A positive trion, L = 1 with even parity: a lower bound from the local energy, built term by term

Particles 1, 2 and 3 move with masses 10, 10 and 1 and charges 1, 1 and −1, and their centre of mass is at rest. The distances of 1 and 2 from 3 are a and b, and from each other u. Throughout, ∇² stands for Σ∇ᵢ²/mᵢ and ∇f·∇g for Σ∇ᵢf·∇ᵢg/mᵢ, summed over the moving particles. E is the lowest level with orbital angular momentum 1 and even parity. In units with ħ = 1, in which the Coulomb energy of unit charges at unit distance is 1,
  H = −∇²/2 + V, with V = −1/a − 1/b + 1/u.
A large variational calculation gives E ≈ −0.116323 (computed), and the continuum for this symmetry starts at −5/44 (the symmetry rules out s orbitals). The task is to prove a lower bound without a basis set.

Use Hylleraas's coordinates s = a + b, t = a − b and u. Let p = ab, and let c = (a² + b² − u²)/(2ab) be the cosine of the angle at 3. So V = 1/u − s/p, and the configurations are |t| ≤ u ≤ s. The Cartesian coordinates x₁, y₁, x₂, y₂ are measured from 3. The lowest state with angular momentum 0 about the z axis is unique and has no nodes beyond those that its symmetry forces, so it is χ times a function of s, t and u that is even in t, where χ = x₁y₂ − y₁x₂. As ∇²χ = 0, ∇²(χf) = χΔf, where Δf = ∇²f + 2∇χ·∇f/χ. Then
  |∇s|² = 11/5 + 2c, |∇t|² = 11/5 − 2c, |∇u|² = 1/5, ∇s·∇t = 0, ∇s·∇u = s(1 − c)/(10u), ∇t·∇u = t(1 + c)/(10u), Δs = 22s/(5p), Δt = −22t/(5p), Δu = 4/(5u).

The local energy of φ = χ exp(−S) is
  W = Hφ/φ = V + ΔS/2 − |∇S|²/2.
For any state ψ of this form, integration by parts gives ⟨ψ|H − W|ψ⟩ = ∫|∇ψ − ψ∇φ/φ|²/2 ≥ 0, so E ≥ inf W (Barta's inequality). Here S must be finite inside the region. It may have cusps, but no kink across a surface, which would add a delta function to W. W is concave in the coefficients of S, so optimizing them is a convex problem with one constraint for each configuration, and only a few constraints are active. Adding a multiple of f to S changes W at the rate Δf/2 − ∇S·∇f. It can raise the best bound by at most its coefficient times the sum of these rates, weighted by the active constraints' Lagrange multipliers. Limits are for ε → 0⁺. Where W diverges, the constraint is that its leading coefficient is not negative, and the rates are those of that coefficient. The rates use the printed coefficients. Multipliers and optimized values are only computed. The multipliers add up to 1, apart from those where W diverges, and negligible ones are left out. “Proved” means that W ≥ the bound, with its denominators cleared, was verified rigorously for all configurations by Bernstein subdivision. Proved bounds are rounded down, and the gaps and their percentages come from the bounds and E as printed.

Start with S = αs + βu, for which
  W = (2β + 5)/(5u) − 11α²/10 − β²/10 − αβs(1 − c)/(10u) + (11α − 5)s/(5p) − α²c.
With β = 0 and α = 0.46, E ≥ −0.45 is proved, which leaves a gap of 0.33 to the computed E.
At the optimum, the active constraints are:
  (1) s = 2/ε, t = 1/ε, u = 1/ε (both far away, in line on the same side of 3): W → −2.1α² − 0.1β², multiplier 1
  (2) s = 10 + ε, t = 10, u = 10 (particle 2 at 3, in line on the same side of 3): εW → 4.4α − 2, multiplier 0.43

Each new term comes from a scan of simple ones, with constants sized from the variational wave function. Every candidate in turn is added, with all the coefficients roughly optimized, and one is picked by how much of the gap it closes, with a penalty for a long Δf. The other candidates shown are sampled afterwards, favouring those that gain, but leaving out any that beat it or nearly tie. Pairs of the candidates shown are tried too, though some may be skipped. A pair is kept only if it looks clearly better than those tried that include the term picked and have no tiny coefficient. The search also tries dropping a term that it added earlier, or changing any constant in it. These tries are reported only when they are adopted.

Round 1. About 90 candidates are tried for a term γf, including these:
  f = t²/(s + u), Δf = 2(s²u − 4st² − 127t²u + 20u³)/(5u(s + u)(s² − t²)).
  f = ln(50 + s), Δf = 22s/(5p(50 + s)) − (11 + 10c)/(5(50 + s)²).
  f = ln(200 + t²), Δf = 2(11 − 10c)/(5(200 + t²)) − 44t²/(5p(200 + t²)) + 4t²(10c − 11)/(5(200 + t²)²).
  f = t²/s, Δf = 22/(5s) + 22t²/(5s³) − 66t²/(5sp) − 4c/s + 4t²c/s³.
  f = t⁴/(50 + s)⁴, Δf = 12t²(11 − 10c)/(5(50 + s)⁴) − 88t⁴/(5p(50 + s)⁴) − 88st⁴/(5p(50 + s)⁵) + 4t⁴(11 + 10c)/(50 + s)⁶.
  f = t²u/s², Δf = 4t²(1 + c)/(5s²u) + 2u(11 − 10c)/(5s²) + 6t²u(11 + 10c)/(5s⁴) − 88t²u/(5s²p).
  f = a²/(10 + a) + b²/(10 + b), Δf = 11/(10 + a) − 44a/(5(10 + a)²) + 11a²/(5(10 + a)³) + 11/(10 + b) − 44b/(5(10 + b)²) + 11b²/(5(10 + b)³).
With all the coefficients optimized again:
  f | rates at (1), (2) | weighted sum | best γ | bound
  t²/(s + u) | 0.21, −5.5 | −2.2 | −0.086 | −0.29
  ln(50 + s) | 0, 0.073 | 0.031 | no gain (meaning under about 1% of what is left to gain)
  ln(200 + t²) | 0, −0.29 | −0.12 | no gain
  t²/s | 0.48, −13 | −5.1 | −0.036 | −0.31
  t⁴/(50 + s)⁴ | 0, −0.0016 | −0.00069 | no gain
  t²u/s² | 0.48, −18 | −7.3 | −0.032 | −0.35
  a²/(10 + a) + b²/(10 + b) | −1.9, 0 | −1.9 | −0.78 | −0.18
Keep a²/(10 + a) + b²/(10 + b), so that S = αs + βu + γ(a²/(10 + a) + b²/(10 + b)).
With γ = −0.8, β = 0.2 and α = 0.78, E ≥ −0.178 is proved, which leaves a gap of 0.062.
At the optimum, the active constraints are:
  (1) s = 14, t = 9, u = 9 (in line on the same side of 3): multiplier 0.72
  (2) s = 1/ε + 6, t = 1/ε, u = 1/ε + 6 (particle 1 far away, in line on opposite sides of 3): multiplier 0.28
Constraint (2) lies on s = 1/ε + ℓ, t = 1/ε, u = 1/ε + ℓ for some ℓ, where
  W → 2(11α − 5)/(5ℓ) + 11γ/(2(10 + 0.5ℓ)) − 11γℓ/(5(10 + 0.5ℓ)²) + 11γℓ²/(40(10 + 0.5ℓ)³) − (α + β + γ/2 + γℓ/(2(10 + 0.5ℓ)) − γℓ²/(8(10 + 0.5ℓ)²))²/10 − 21(γ/2 − γℓ/(2(10 + 0.5ℓ)) + γℓ²/(8(10 + 0.5ℓ)²))²/10.

Round 2. About 90 candidates are tried for a term δf, including these:
  f = st²/(300 + s² + t²).
  f = s², Δf = 22/5 + 44s²/(5p) + 4c. It makes ε²W → −42δ²/5 at s = 1/ε + 10, t = 0, u = 10, so δ = 0.
  f = t²/(200 + t²), Δf = 2(11 − 10c)/(5(200 + t²)) − 44t²/(5p(200 + t²)) + 2t²(10c − 11)/(200 + t²)² + 44t⁴/(5p(200 + t²)²) + 8t⁴(11 − 10c)/(5(200 + t²)³).
  f = t²/(5 + u), Δf = 2(11 − 10c)/(5(5 + u)) − 44t²/(5p(5 + u)) − 2t²(3 + c)/(5u(5 + u)²) + 2t²/(5(5 + u)³).
  f = t⁴/(5 + s)⁴, Δf = 12t²(11 − 10c)/(5(5 + s)⁴) − 88t⁴/(5p(5 + s)⁴) − 88st⁴/(5p(5 + s)⁵) + 4t⁴(11 + 10c)/(5 + s)⁶.
  f = s²/(20 + s), Δf = 2(11 + 10c)/(5(20 + s)) + 44s²/(5p(20 + s)) − 4s(11 + 10c)/(5(20 + s)²) − 22s³/(5p(20 + s)²) + 2s²(11 + 10c)/(5(20 + s)³).
  f = t²/(5 + s), Δf = 2(11 − 10c)/(5(5 + s)) − 44t²/(5p(5 + s)) − 22st²/(5p(5 + s)²) + 2t²(11 + 10c)/(5(5 + s)³).
With all the coefficients optimized again:
  f | rates at (1), (2) | weighted sum | best δ | bound
  st²/(300 + s² + t²) | −0.30, 0.13 | −0.18 | −0.34 | −0.132
  t²/(200 + t²) | −0.032, 0 | −0.023 | −1.5 | −0.156
  t²/(5 + u) | −0.91, 0.60 | −0.49 | −0.098 | −0.140
  t⁴/(5 + s)⁴ | −0.0059, 0 | −0.0042 | −2.6 | −0.170
  s²/(20 + s) | −0.14, 0.65 | 0.081 | 0.39 | −0.156
  t²/(5 + s) | −0.53, −0.13 | −0.42 | −0.11 | −0.148
Keep st²/(300 + s² + t²), so that S = αs + βu + γ(a²/(10 + a) + b²/(10 + b)) + δst²/(300 + s² + t²).
With δ = −0.34, γ = −0.29, β = 0.09 and α = 0.48, E ≥ −0.1328 is proved, which leaves a gap of 0.016.
At the optimum, the active constraints are:
  (1) s = 12.6, t = 4.3, u = 8.6 (78° apart as seen from 3): multiplier 0.73
  (2) s = 46.9, t = 29.6, u = 39.6 (93° apart as seen from 3): multiplier 0.12
  (3) s = 8.4, t = 5.5, u = 5.5 (in line on the same side of 3): multiplier 0.12
  (4) s = 1/ε + 10, t = 1/ε, u = 1/ε (particle 1 far away, in line on the same side of 3): multiplier 0.03
Constraint (4) lies on s = 1/ε + ℓ, t = 1/ε, u = 1/ε for some ℓ, where
  W → (22α − 11δ − 10)/(5ℓ) + 11γ/(2(10 + 0.5ℓ)) − 11γℓ/(5(10 + 0.5ℓ)²) + 11γℓ²/(40(10 + 0.5ℓ)³) − (β + γ/2 + δ/2 − γℓ/(2(10 + 0.5ℓ)) + γℓ²/(8(10 + 0.5ℓ)²))²/10 − 21(α + γ/2 + γℓ/(2(10 + 0.5ℓ)) − γℓ²/(8(10 + 0.5ℓ)²))²/10.

Round 3. About 90 candidates are tried for a term ηf, including these:
  f = u²/(s + u), Δf = 2(5s² − 4su − 3t² − 20u²)/(5(s + u)(s² − t²)).
  f = u²/(20 + s)³, Δf = 2/(20 + s)³ + 6s(c − 1)/(5(20 + s)⁴) − 66su²/(5p(20 + s)⁴) + 12u²(11 + 10c)/(5(20 + s)⁵).
  f = u²/(5 + s)³, Δf = 2/(5 + s)³ + 6s(c − 1)/(5(5 + s)⁴) − 66su²/(5p(5 + s)⁴) + 12u²(11 + 10c)/(5(5 + s)⁵).
  f = t²/(10 + s + u), Δf = 2(11 − 10c)/(5(10 + s + u)) − 44t²/(5p(10 + s + u)) − 2t²(3 + c)/(5u(10 + s + u)²) − 22st²/(5p(10 + s + u)²) + 2st²(1 − c)/(5u(10 + s + u)³) + 4t²(6 + 5c)/(5(10 + s + u)³).
  f = t²/(5 + u).
  f = t²/(s + u).
With all the coefficients optimized again:
  f | rates at (1), (2), (3), (4) | weighted sum | best η | bound
  u²/(s + u) | 0.022, 0.043, 0.037, 0.18 | 0.031 | 0.22 | −0.1274
  u²/(20 + s)³ | 0.000033, 0.000068, 0.000029, 0 | 0.000036 | 23 | −0.1316
  u²/(5 + s)³ | 0.00068, 0.00020, 0.0010, 0 | 0.00064 | 6.4 | −0.1300
  t²/(10 + s + u) | 0.034, 0.27, −0.56, −0.26 | −0.018 | −0.027 | −0.1317
  t²/(5 + u) | 0.073, 0.53, −1.3, −0.85 | −0.065 | −0.013 | −0.1314
  t²/(s + u) | 0.053, 0.30, −0.97, −0.26 | −0.050 | −0.020 | −0.1314
Keep u²/(s + u), so that S = αs + βu + γ(a²/(10 + a) + b²/(10 + b)) + δst²/(300 + s² + t²) + ηu²/(s + u).
With η = 0.22, δ = −0.31, γ = −0.29, β = −0.02 and α = 0.513, E ≥ −0.1277 is proved, which leaves a gap of 0.011.

So far, S = 0.513s − 0.02u − 0.29(a²/(10 + a) + b²/(10 + b)) − 0.31st²/(300 + s² + t²) + 0.22u²/(s + u)
gives E ≥ −0.1277. The gap is 3.4% of the first one, and 420% of the binding energy. Optimized, all the terms give −0.1274, and leaving out one that was added earlier would give:
  without a²/(10 + a) + b²/(10 + b): −0.43
  without st²/(300 + s² + t²): −0.177

The search went further. Those steps are left out, as each gained little or was not proved, but they did lead to a better bound. The best one proved is E ≥ −0.1266, which leaves a gap of 0.010, and comes from
  S = 0.5277s − 0.086u − 0.31(a²/(10 + a) + b²/(10 + b)) − 0.304st²/(300 + s² + t²) + 0.23u²/(s + u) + 3u²/(5 + s)³.